Ground state of 5 logarithmic charges on the half-line x > −3 beside 2 fixed charges

5 classical unit charges move on the half-line x > −3, with the pair energy −ln|x − x′|. Each also has the energy U(x) = (1/2)x − 5 ln|x + 3| − (3/2) ln|x|, from a uniform field, a charge 5 fixed at −3 and a charge 3/2 fixed at 0. Find the lowest energy E₀, and how many charges lie on each side of 0.

Bounds, including the cost of any other n, are rounded outwards (lower ones down, upper ones up). Gaps come from the printed bounds.

With the order fixed, and the number n of charges left of 0, every term is convex, so the energy lies above its tangent plane and a stationary point is that sector's minimum. Following Stieltjes, let y = Π(x − x_i). The force on x_i from the other mobile charges is y″/(2y′), and must equal U′ = 1/2 − 5/(x + 3) − (3/2)/x. So (x² + 3x)y″ + (−x² + 10x + 9)y′ vanishes at all 5 zeros of y, and is a multiple of y. The leading power fixes the factor as −5x + λ, with λ still free.

Moving −5xy to the left leaves a tridiagonal eigenvalue problem for λ:
1 ↦ 5x
x ↦ 4x² + 10x + 9
x² ↦ 3x³ + 22x² + 24x
x³ ↦ 2x⁴ + 36x³ + 45x²
x⁴ ↦ x⁵ + 52x⁴ + 72x³
x⁵ ↦ 70x⁵ + 105x⁴
The leading minors of λ minus this matrix, by the three-term recursion, are
λ
λ² − 10λ − 45
λ³ − 32λ² + 79λ + 990
λ⁴ − 68λ³ + 1096λ² − 504λ − 29565
λ⁵ − 120λ⁴ + 4488λ³ − 52888λ² − 14733λ + 1394820
λ⁶ − 190λ⁵ + 12783λ⁴ − 359908λ³ + 3572347λ² + 2479050λ − 94533075

The last has 6 real roots. Each gives a y with a different n, as isolating its zeros in interval arithmetic shows, so every sector is covered. Σx and E use the unrounded zeros.
λ | Σx | zeros | n | E, at least
−4.409 | 74.409 | 4.674, 8.682, 13.518, 19.61, 27.926 | 0 | −73.901722
6.865 | 63.135 | −0.926, 7.03, 12.088, 18.282, 26.661 | 1 | −69.8075
20.582 | 49.418 | −1.361, −0.57, 9.946, 16.441, 24.962 | 2 | −62.0767
36.639 | 33.361 | −1.662, −0.967, −0.392, 13.728, 22.654 | 3 | −50.4118
54.933 | 15.067 | −1.885, −1.278, −0.728, −0.288, 19.246 | 4 | −34.4670
75.391 | −5.391 | −2.056, −1.525, −1.018, −0.57, −0.222 | 5 | −13.8190
Each sector attains its E, so −73.901722 ≤ E₀ ≤ −73.901721, with n = 0. Any other n costs at least 4.0 more. For n = 0, y ≈ x⁵ − 74.41x⁴ + 2046x³ − 25776x² + 147200x − 300400.

Cluster bounds, for comparison. Averaging over all subsets of m charges, E is 20/(m(m − 1)) times the mean energy of a subset in the weaker field tU, with t = (m − 1)/4. The same equation gives a subset's minimum. The last column is the gap per pair, relative to the unit coupling.
m | t | best positions | minimum | factor | lower bound | gap
2 | 1/4 | 6.654, 23.089 | −7.88061 | 10 | −78.807 | 49%
3 | 1/2 | 5.574, 13.507, 25.551 | −22.828205 | 10/3 | −76.095 | 22%
4 | 3/4 | 5.021, 10.312, 17.219, 26.969 | −44.84749 | 5/3 | −74.746 | 8.4%